Frustrating spins 1/2 on a 10-site fragment of the face-centred cubic lattice

All 10 sites have spin s = 1/2. H = Σ J Sᵢ·Sⱼ over 19 bonds:
J = 1 on 1–2, 2–3, 2–5, 3–4, 3–7, 4–5, 4–6, 4–8, 5–7, 6–7, 6–9, 7–8, 8–9, 9–10
J = x on 2–4, 3–6, 4–7, 5–8, 7–9
As x rises from 0, bound the first point x* at which the ground state's total spin changes.

Bounds are rounded outwards (lower ones down, upper ones up), and the intercepts and slopes of the states' lines are rounded up. Percentages come from the printed bounds.

Write H = A + xB. For x ≤ 0, Lieb–Mattis applies to the sublattices {1,3,5,6,8,10} and {2,4,7,9}, of spins 6×1/2 = 3 and 4×1/2 = 2, so S = 1. Let E be the lowest energy with S = 1, and F that of the other 5 sectors. Certified diagonalization (<0.1 s) gives, at x = 0:
S | multiplets | energy ≥ | slope ⟨B⟩ ≤
0 | 42 | −5.020 | 0.948
1 | 90 | −5.302 | 1.065
2 | 75 | −4.062 | 1.122
3 | 35 | −2.252 | 1.159
4 | 9 | 0.186 | 1.155
The one sector left out has energy ≥ 3.499.

Split B into solvable pieces, with S(…) summing spins:
  0.5 S₄·S(2,7) ≥ −0.5×(1/2)×(1 + 1) = −0.5; likewise S₇·S(4,9)
  0.5 S₂·S₄ ≥ −0.5×(1/2)×(1/2 + 1) = −0.375; likewise S₇·S₉
  S₃·S₆ ≥ −(1/2)×(1/2 + 1) = −0.75; likewise S₅·S₈
Pairs in several pieces get their full J: 2×0.5 = 1 on 2–4, 4–7 (and pairs equivalent by symmetry). So B ≥ −2×0.5 − 2×0.375 − 2×0.75 = −3.25. By Weyl, F ≥ −5.02 − 3.25x while E's state at x = 0 gives E ≤ −5.301 + 1.065x, so x* ≥ 0.281/4.315 ≥ 0.0651.

E and F are concave, so they lie above their chords and below their states' lines ⟨A⟩ + x⟨B⟩. The spin holds while one of E's lines is under F's chords, and has changed once one of F's lines is under E's chords. A coarse scan first finds the spin changed at x = 1, so start there.
x = 1: E ≥ −4.525 with line −3.892 − 0.631x, and F ≥ −4.732 (S = 0) with line −3.22 − 1.51x.
  −5.301 + 1.065x minus F's chord is −0.281 at 0 and 0.496 at 1, so x* ≥ 1×0.281/0.777 ≥ 0.36.
  −3.22 − 1.51x minus E's chord is 2.082 at 0 and −0.205 at 1, so x* ≤ 1×2.082/2.287 ≤ 0.92.
x = 0.5: E ≥ −4.797 with line −5.261 + 0.932x, and F ≥ −4.625 (S = 0) with line −4.901 + 0.556x.
  [0, 0.5] is safe: at worst, at 0.5, −4.795 < −4.625.
  −5.261 + 0.932x minus F's chord is −0.17 at 0.5 and 0.403 at 1, so x* ≥ 0.5 + 0.5×0.17/0.573 ≥ 0.64.
  −3.22 − 1.51x minus E's chord is 0.822 at 0.5 and −0.205 at 1, so x* ≤ 0.5 + 0.5×0.822/1.027 ≤ 0.91.
x = 0.8: E ≥ −4.553 with line −5.039 + 0.61x, and F ≥ −4.555 (S = 0) with line −4.338 − 0.27x.
  −5.039 + 0.61x minus F's chord is −0.109 at 0.5 and 0.004 at 0.8, so x* ≥ 0.5 + 0.3×0.109/0.113 ≥ 0.7893.
  −4.338 − 0.27x minus E's chord is 0.324 at 0.5 and −0.001 at 0.8, so x* ≤ 0.5 + 0.3×0.324/0.325 ≤ 0.7991.
x = 0.795: E ≥ −4.5553 with line −5.0491 + 0.6213x, and F ≥ −4.5535 (S = 0) with line −4.3582 − 0.2455x.
  [0.5, 0.795] is safe: at worst, at 0.795, −4.555 < −4.554.
  −5.0491 + 0.6213x minus F's chord is −0.0016665 at 0.795 and 0.00294 at 0.8, so x* ≥ 0.795 + 0.005×0.0016665/0.0046065 ≥ 0.7968.
  −4.3582 − 0.2455x minus E's chord is 0.0019275 at 0.795 and −0.0016 at 0.8, so x* ≤ 0.795 + 0.005×0.0019275/0.0035275 ≤ 0.7978.

So 0.7968 ≤ x* ≤ 0.7978. The width is 0.13% of the lower end, and Weyl's bound reached 8.2% of that end. To first order in x, S = 0 would cross at (−5.02 + 5.302)/(1.065 − 0.948) ≈ 2.41. Classical spins start to cant near 0.640. Further diagonalization finds a ground state with S = 0 at x = 0.8, 1, 1.5, 2, 3, 5 and 10.